Making a bootstrap see the offset charge of a loop of three Josephson junctions

Superconducting islands 1 and 2 and the ground, 0, are joined by the junctions 1–0, 1–2 (flux phase π) and 2–0 (two pairs at a time). A junction of the default area, 1, has capacitance C and Josephson energy 1, in units of e²/2C. A further capacitance C joins each of 1–0 and 2–0. H = 4(n − g)ᵀc⁻¹(n − g) + V, where c is the capacitance matrix in units of C, nⱼ = −i ∂/∂φⱼ counts Cooper pairs, with no cut-off, the offset charges are g = (0.5, 0.75), and
  V = −cos φ₁ + cos(φ₁ − φ₂) − cos 2φ₂.
Bound the ground energy E₀.

Bounds, including those on the charging energy, ε and the shift, are rounded outwards (lower ones down, upper ones up). Gaps and percentages come from the printed numbers.

Here c = [3, −1; −1, 3], so the charging energy at g = 0 is 1.5n₁² + n₁n₂ + 1.5n₂². With the offsets it is 1.5n₁² + n₁n₂ + 1.5n₂² − 2.25n₁ − 2.75n₂ + 1.59375. With uⱼ = exp(iφⱼ), n − g has the same commutators as n, so squares alone can't prove more than the ground energy at g = 0. But charges are integers, which makes each of these products P nonnegative:
  n₁(n₁ − 1), n₂(n₂ − 1), (n₁ + n₂ − 1)(n₁ + n₂ − 2), (n₁ − n₂)(n₁ − n₂ + 1)

Subtracting
  0.2n₁(n₁ − 1)
leaves the charging energy 1.3n₁² + n₁n₂ + 1.5n₂² − 2.05n₁ − 2.75n₂ + 1.59375, which is at least 0.05 for all real n. Its offset can only raise the energy, so E₀ ≥ 0.05 + min ε, where ε is the local energy of any exp F under 1.3n₁² + n₁n₂ + 1.5n₂² + V. Take
  F = 0.47 cos φ₁ − 0.32 cos(φ₁ − φ₂) + 0.15 cos 2φ₂
  ∂₁F = −0.47 sin φ₁ + 0.32 sin(φ₁ − φ₂)
  ∂₂F = −0.32 sin(φ₁ − φ₂) − 0.3 sin 2φ₂
  ε = −0.303245 − 0.389 cos φ₁ + 0.12032 cos φ₂ + 0.143585 cos 2φ₁ + 0.096 cos(φ₁ + φ₂) + 0.424 cos(φ₁ − φ₂) − 0.1 cos 2φ₂ − 0.12032 cos(2φ₁ − φ₂) + 0.0705 cos(φ₁ + 2φ₂) − 0.0705 cos(φ₁ − 2φ₂) + 0.09216 cos(2φ₁ − 2φ₂) − 0.096 cos(φ₁ − 3φ₂) + 0.0675 cos 4φ₂
A sum of squares proves ε ≥ −1.11, so E₀ ≥ −1.06. With more harmonics,
  F = 0.58 cos φ₁ − 0.19 cos φ₂ − 0.01 cos 2φ₁ − 0.36 cos(φ₁ − φ₂) + 0.12 cos 2φ₂ + 0.02 cos(2φ₁ − φ₂)
  ε = −0.406775 − 0.2806 cos φ₁ − 0.04872 cos φ₂ + 0.16856 cos 2φ₁ + 0.02554 cos(φ₁ + φ₂) + 0.38274 cos(φ₁ − φ₂) − 0.252925 cos 2φ₂ − 0.01508 cos 3φ₁ − 0.0005 cos(2φ₁ + φ₂) − 0.07494 cos(2φ₁ − φ₂) + 0.0696 cos(φ₁ + 2φ₂) − 0.0012 cos(φ₁ − 2φ₂) − 0.0684 cos 3φ₂ + 0.00026 cos 4φ₁ + 0.03012 cos(3φ₁ − φ₂) − 0.0024 cos(2φ₁ + 2φ₂) + 0.11714 cos(2φ₁ − 2φ₂) − 0.0864 cos(φ₁ − 3φ₂) + 0.0432 cos 4φ₂ − 0.00084 cos(4φ₁ − φ₂) − 0.01872 cos(3φ₁ − 2φ₂) + 0.0024 cos(2φ₁ − 3φ₂) + 0.00094 cos(4φ₁ − 2φ₂)
Now ε ≥ −0.96, so E₀ ≥ −0.91. On the charge states (0, 0), (0, 1), (0, 2), (1, 0), (1, 1),
  H = [1.59375, 0, −0.5, −0.5, 0; 0, 0.34375, 0, 0.5, −0.5; −0.5, 0, 2.09375, 0, 0.5; −0.5, 0.5, 0, 0.84375, 0; 0, −0.5, 0.5, 0, 0.59375],
and the vector (−0.19, 1, −0.19, −0.54, 0.69) gives E₀ ≤ −0.26.

Level L imposes ⟨O†O⟩ ≥ 0 on products of up to L of V's exponentials, or up to L − 1 and one charge, and ⟨O†PO⟩ ≥ 0 on products of up to L − 1. The duals are checked exactly. The gap is the distance to the best upper bound, relative to the shift E₀(g) − E₀(0) ≈ 0.0754.

L | free moments | lower bound without P | with P | gap | seconds
1 | 23 | −1.094 | −1.089 | 6.7 | 0.03
2 | 138 | −0.67041 | −0.60660 | 0.34 | 0.8

A trial state with all |nⱼ| ≤ 15 gives E₀ ≤ −0.581. At g = 0, the last bound without P and a similar trial state put E₀(0) in [−0.67041, −0.65659], so the shift lies in [0.0499, 0.0895]. At level 2 the heaviest term with P is about 0.56 O†PO, with P = n₁(n₁ − 1) and O ≈ 1 − 0.1u₁ − 0.1u₁⁻¹ + 0.1u₁u₂⁻¹ + 0.1u₁⁻¹u₂, rounded to tenths and without any smaller terms.

kept at level 2 (selected cases) | lower bound | part of the full gain
no P | −0.67041 | 0%
only ⟨P⟩ ≥ 0 | −0.67041 | 0%
only single islands' P | −0.61024 | 94.3%
only P = n₁(n₁ − 1) | −0.62847 | 65.7%
only P = n₂(n₂ − 1) | −0.64499 | 39.8%
only P = (n₁ + n₂ − 1)(n₁ + n₂ − 2) | −0.65760 | 20.1%
everything | −0.60660 | 100%

The last optimum without P has ⟨n⟩ = g, and its least ⟨P⟩ is ⟨n₁(n₁ − 1)⟩ = 0.0033, so ⟨P⟩ ≥ 0 by itself doesn't exclude it.

As the first offset varies, with the products P shifted to follow it:

g₁ | E₀, from level 2 and a trial state
0 | [−0.643, −0.613]
0.2 | [−0.643, −0.616]
0.4 | [−0.617, −0.593]
0.6 | [−0.605, −0.574]
0.8 | [−0.626, −0.588]